9 repelling beads joined by 12 springs

Classical beads a to i move in three dimensions. Each of the springs ab, bc, be, bf, cd, ch, de, dh, ef, ei, fg, fh has the energy r²/2, and each of the 36 pairs of beads adds 1/r, r being their distance. Springs can cross. Enclose the lowest energy E₀.

Bounds are rounded outwards (lower ones down, upper ones up), the best c down, and energies in other dimensions up. Gaps come from the printed bounds.

For any w > 0, 1/r ≥ m(w) − wr²/2 with m = (3/2)w^(1/3), and equality at w = 1/r³. Giving each pair a weight w leaves Σ m(w) plus a quadratic form in the positions, with the matrix Ω = L − L(w), where L is the springs' graph Laplacian and L(w) that of the weights. So Ω ⪰ 0 proves E₀ ≥ Σ m(w).

Equal weights. The degrees are 1, 4, 3, 3, 4, 4, 1, 3, 1, and det(λ − L) = λ(λ − 1)(λ − 3)(λ³ − 10λ² + 27λ − 15)². Its lowest nonzero root, 0.7466, must cover the eigenvalue 9w of L(w), so w = 0.08295 (rounded down) and E₀ ≥ 23.55.

Paths. There are 12, 15, 9 pairs at graph distances D = 1, 2, 3. Try w = c/D³. By Cauchy–Schwarz a pair's r² is at most D times the sum of r² along a shortest path, so it loads each spring there by c/D², shared equally among such paths. The loads, divided by c, are
ab ei fg: 1 + 3/4 + 4/9 = 2.1944
bc be bf de ef fh: 1 + 3/4 + 2/9 = 1.9722
cd ch dh: 1 + 1/4 + 1/9 = 1.3611
Loads up to 1 keep Ω ⪰ 0, so c ≈ 0.4557. The unrounded c gives m ≈ 1.1543, 0.5771, 0.3848 and E₀ ≥ 25.97. Testing Ω directly allows c = 0.5501, for 27.65.

Free weights. E is convex in the Gram matrix of the beads, so its minimum in 8 dimensions is easy to find, and its unrounded distances give the best w, here rounded down.
pairs | D | r | w | m
ab ei fg | 1 | 1.351 | 0.405 | 1.10980
bc de fh | 1 | 1.326 | 0.429 | 1.13130
be bf ef | 1 | 1.305 | 0.45 | 1.14946
cd ch dh | 1 | 1.092 | 0.768 | 1.37366
ac di gh | 2 | 2.348 | 0.0772 | 0.63870
ae af bg bi eg fi | 2 | 2.499 | 0.064 | 0.60000
bd bh ce cf df eh | 2 | 1.784 | 0.176 | 0.84061
ad ah cg ci dg hi | 3 | 3.035 | 0.0357 | 0.49391
ag ai gi | 3 | 3.386 | 0.0257 | 0.44266
Ω has the diagonal 0.267, 1.786, 0.534, 0.534, 1.786, 1.786, 0.267, 0.534, 0.267, and exact elimination finds only the positive pivots 0.267, 0.460, 0.166, 0.385, 0.809, 0.04, 0.001, 0.0006. So E₀ ≥ 29.1438. Weights of 14 digits (<0.01 s) give 29.152912, and with the best of 150 descents in 3D,
29.152912 ≤ E₀ ≤ 29.152913.

Relative to the upper bound, the gap is 19% with equal weights, 11% with paths, 5.2% with the best c and under 0.0001% with free weights. The relaxed optimum spans 3 dimensions (numerically), with Σx² = 7.18, 7.18, 5.88 along its principal axes. The best energies found in 1D (37.9140) and in 2D (30.1011) obey the same bound.